Density-matrix bounds for OBCHO as O1–B–C bends, (8e, 7o)

The model geometry is planar Cs, with these bond lengths in Å: B–O1 1.20; B–C 1.58; C–O2 1.20; C–H 1.11. Angles: O1–B–C 180°, O2–C–B 121°, H–C–B 118°. From there the angle O1–B–C is set to θ = 90°, 105°, 120°, 135°, 150°, 165° and 180°, the two arms turning rigidly in the molecular plane, so that the dihedral O2–C–B–O1 is 0°. At each point H is the Coulomb Hamiltonian of 8 electrons in the 7 natural orbitals of a ¹A′ CASSCF/cc-pVDZ solution, with 10 inner orbitals (10 a′) kept full. This finite model is defined by its integrals in double precision, and its lower bounds say nothing about the continuum.

Orbitals at 165° (Cs labels; main atomic weights):
1 (a′): on O1; O1 2s 50%, O1 2p 40%
2 (a″): π(B–O1); O1 2p 72%, B 2p 25%
3 (a′): in-plane π(B–O1); O1 2p 74%, B 2p 24%
4 (a″): π(C–O2); O2 2p 60%, C 2p 38%
5 (a″): π*(C–O2); C 2p 50%, O2 2p 37%
6 (a′): in-plane π*(B–O1); B 2p 63%, O1 2p 23%, non-valence 11%
7 (a″): π*(B–O1, B–C); B 2p 59%, O1 2p 19%, non-valence 12%

E(θ) is H's lowest singlet eigenvalue, in millihartree (mEh) from −212.888 hartree. The correlation energy will mean its depth below the restricted Hartree–Fock solution of H that is reached from Φ, the closed-shell determinant of these orbitals with most weight in that state. How do the lower bounds hold up along this path, and do MP2 or coupled cluster fall below them?

Energy bounds are rounded outwards (lower ones down, upper ones up), and MP2, CCSD and CCSD(T) energies towards E. The bounds' gaps, and the percentages that follow, come from the printed numbers.

⟨H⟩ is linear in the one- and two-electron density matrices (the moments), so its minimum under conditions that every state obeys is a lower bound, here certified in interval arithmetic. The minimizing moments are called the optimum. With annihilators a, occupations n = a†a and their total N, ⟨B†B⟩ ≥ 0 for any linear combination B of monomials aa (D), a†a† (Q) or a†a (G). For aaa (T1) or a†aa (T2), the three-electron terms cancel in ⟨B†B + BB†⟩ ≥ 0. The moments are spin-invariant, and obey the sum rules ⟨X(N − 8)⟩ = ⟨XS_z⟩ = 0 for X = 1 or a†a.

Full CI gives the trial state Ψ (¹A′), which is numerically exact, so the gaps below are the lower bounds' own slack.
θ | natural occupations | weight of Φ | correlation energy | E ≤
90° | 1.99 1.95 1.91 1.88 0.13 0.09 0.04 | 0.87 | 136 | 12.294
105° | 2.00 1.95 1.91 1.91 0.09 0.09 0.04 | 0.89 | 129 | −37.205
120° | 2.00 1.95 1.93 1.91 0.09 0.07 0.04 | 0.90 | 124 | −69.195
135° | 2.00 1.95 1.94 1.91 0.09 0.06 0.04 | 0.91 | 119 | −91.212
150° | 2.00 1.96 1.95 1.91 0.09 0.05 0.04 | 0.91 | 116 | −105.858
165° | 2.00 1.96 1.96 1.91 0.09 0.04 0.04 | 0.91 | 114 | −114.255
180° | 2.00 1.96 1.96 1.91 0.09 0.04 0.04 | 0.91 | 113 | −117.277

Lower bounds, with each gap as a share of the correlation energy:
θ | DQ | DQG | DQG+T1 | DQG+T1+T2
90° | −291 (223%) | 3.52 (6.5%) | 7.89 (3.2%) | 11.489 (0.59%)
105° | −326 (224%) | −43.71 (5.0%) | −40.74 (2.7%) | −37.950 (0.58%)
120° | −339 (218%) | −73.10 (3.1%) | −71.65 (2.0%) | −69.867 (0.54%)
135° | −354 (221%) | −94.49 (2.8%) | −93.33 (1.8%) | −91.836 (0.52%)
150° | −364 (223%) | −108.84 (2.6%) | −107.768 (1.6%) | −106.428 (0.49%)
165° | −368 (223%) | −117.08 (2.5%) | −116.038 (1.6%) | −114.777 (0.46%)
180° | −368 (222%) | −120.04 (2.4%) | −119.017 (1.5%) | −117.778 (0.44%)
mean seconds | 0.2 | 0.3 | 0.6 | 3.6

Next is the DQG optimum, uncertified. An eigenvalue is the least value of a condition's mean square over B with coefficients of norm 1 (– if above −10⁻⁵).
θ | DQG gap | largest difference from Ψ's occupations | T1 eigenvalue | T2 eigenvalue | gap closed by T1
90° | 8.774 | 0.016 | −0.0081 | −0.012 | 50%
105° | 6.505 | 0.011 | −0.0054 | −0.0082 | 46%
120° | 3.905 | 0.0066 | −0.0036 | −0.0063 | 37%
135° | 3.278 | 0.0049 | −0.0035 | −0.0058 | 35%
150° | 2.982 | 0.0042 | −0.0033 | −0.0053 | 36%
165° | 2.825 | 0.0043 | −0.0033 | −0.0051 | 37%
180° | 2.763 | 0.0044 | −0.0034 | −0.0053 | 37%

At 90°, where the DQG gap is largest in mEh, Ψ has the leading weights |2222000⟩ 0.874, |2220200⟩ 0.045, |2202020⟩ 0.034 (digits are occupations of that point's natural orbitals, in order). The DQG optimum violates T1, for example on orbitals 1 [σ(B–C)], 4 [in-plane π(B–O1)] and 5 [in-plane π*(B–O1)]. Take B₁ = a₄↑a₁↓a₁↑ and B₂ = a₅↓a₅↑a₄↑ (braces are anticommutators).
rounded mean of | Ψ | DQG
{B₁†, B₁} = n₁↑n₁↓n₄↑ + (1−n₁↑)(1−n₁↓)(1−n₄↑) = 1 − n₁↑ − n₁↓ − n₄↑ + n₁↑n₁↓ + n₁↑n₄↑ + n₁↓n₄↑ | 0.9350 | 0.9303
{B₂†, B₂} = n₄↑n₅↑n₅↓ + (1−n₄↑)(1−n₅↑)(1−n₅↓) | 0.0026 | 0.0003
{B₁†, B₂} = [n₄↑ + (1−n₄↑)]a†₁↑a†₁↓a₅↓a₅↑ = a†₁↑a†₁↓a₅↓a₅↑ | −0.0350 | −0.0563
In the last column the cross term's size exceeds the Cauchy–Schwarz limit √(0.9303×0.0003) = 0.0167. For B = B₁ + 11B₂, ⟨B†B + BB†⟩ = 0.9303 + 121×0.0003 − 22×0.0563 = −0.2720, against 0.4796 in Ψ. Alone, this 2×2 block gives E ≥ 3.60, closing 0.9% of the gap.

That optimum also violates T2, for example on orbitals 1 [σ(B–C)], 2 [π(B–O1)] and 5 [in-plane π*(B–O1)]. Take B₁ = a†₂↓a₅↓a₁↑ and B₂ = a†₂↑a₅↑a₁↑.
rounded mean of | Ψ | DQG
{B₁†, B₁} = n₁↑(1−n₂↓)n₅↓ + (1−n₁↑)n₂↓(1−n₅↓) = n₂↓ − n₁↑n₂↓ + n₁↑n₅↓ − n₂↓n₅↓ | 0.0073 | 0.0047
{B₂†, B₂} = n₁↑(1−n₂↑)n₅↑ + (1−n₁↑)n₂↑(1−n₅↑) | 0.0063 | 0.0023
{B₁†, B₂} = −[n₁↑ + (1−n₁↑)]a†₂↑a†₅↓a₅↑a₂↓ = −a†₂↑a†₅↓a₅↑a₂↓ | −0.0030 | −0.0047
In the last column the cross term's size exceeds the Cauchy–Schwarz limit √(0.0047×0.0023) = 0.0033. For B = B₁ + B₂, ⟨B†B + BB†⟩ = 0.0047 + 0.0023 − 2×0.0047 = −0.0024, against 0.0076 in Ψ. Alone, this 2×2 block gives E ≥ 3.54, closing 0.2% of the gap.

At 165°, Ψ has the leading weights |2222000⟩ 0.914, |2220200⟩ 0.039, |2112011⟩ 0.014. The DQG optimum violates T1, for example on orbitals 4 [π(C–O2)], 5 [π*(C–O2)] and 7 [π*(B–O1, B–C)]. For B = a₇↑a₅↑a₄↑, {B†, B} = n₄↑n₅↑n₇↑ + (1−n₄↑)(1−n₅↑)(1−n₇↑) = 1 − n₄↑ − n₅↑ − n₇↑ + n₄↑n₅↑ + n₄↑n₇↑ + n₅↑n₇↑ has the rounded mean 0.0000 in Ψ, but −0.0009 in that optimum. Alone, this inequality gives E ≥ −117.00, closing 2.8% of the gap.

That optimum also violates T2, for example on orbitals 3 [in-plane π(B–O1)], 6 [in-plane π*(B–O1)] and 7 [π*(B–O1, B–C)]. For B = a†₇↑a₆↑a₃↑, {B†, B} = n₃↑n₆↑(1−n₇↑) + (1−n₃↑)(1−n₆↑)n₇↑ = n₇↑ + n₃↑n₆↑ − n₃↑n₇↑ − n₆↑n₇↑ has the mean 0.0016 in Ψ, but −0.0011 in that optimum. Alone, this inequality gives E ≥ −117.01, closing 2.5% of the gap.

At 180°, Ψ has the leading weights |2222000⟩ 0.915, |2220200⟩ 0.039, |2112011⟩ 0.014. The DQG optimum violates T2, for example on orbitals 2 [in-plane π(B–O1)], 6 [in-plane π*(B–O1)] and 7 [π*(B–O1, B–C)]. For B = a†₇↑a₆↑a₂↑, {B†, B} = n₂↑n₆↑(1−n₇↑) + (1−n₂↑)(1−n₆↑)n₇↑ = n₇↑ + n₂↑n₆↑ − n₂↑n₇↑ − n₆↑n₇↑ has the mean 0.0015 in Ψ, but −0.0012 in that optimum. Alone, this inequality, the better of two tried, gives E ≥ −119.95, closing 3.3% of the gap.

MP2, CCSD (iterated from the CISD amplitudes) and CCSD(T) are floating-point values for the same H, on the restricted Hartree–Fock solution that Φ relaxes to.
θ | HOMO–LUMO gap (hartree) | MP2 | CCSD | CCSD(T)
90° | 0.59 | 45.3 | 15.1 | 13.13
105° | 0.67 | −7.0 | −34.8 | −36.48
120° | 0.70 | −41.2 | −67.46 | −68.57
135° | 0.69 | −63.9 | −89.73 | −90.67
150° | 0.69 | −79.0 | −104.57 | −105.37
165° | 0.69 | −87.8 | −113.09 | −113.80
180° | 0.69 | −91.0 | −116.15 | −116.83
All the values shown lie above the upper bounds, and so above E.

One point's lower bound and another's upper bound enclose E(90°) − E(180°), which the trial energies put at 129.571.
conditions | at least | at most | width over that
DQG | 3.52 − (−117.277) = 120.797 | 12.294 − (−120.04) = 132.334 | 8.9%
DQG+T1 | 7.89 − (−117.277) = 125.167 | 12.294 − (−119.017) = 131.311 | 4.7%
DQG+T1+T2 | 11.489 − (−117.277) = 128.766 | 12.294 − (−117.778) = 130.072 | 1.0%
DQG proves that 180° is the lowest of these points in this orbital space, whereas DQ cannot rule out 90°, 105°, 120°, 135°, 150° or 165°.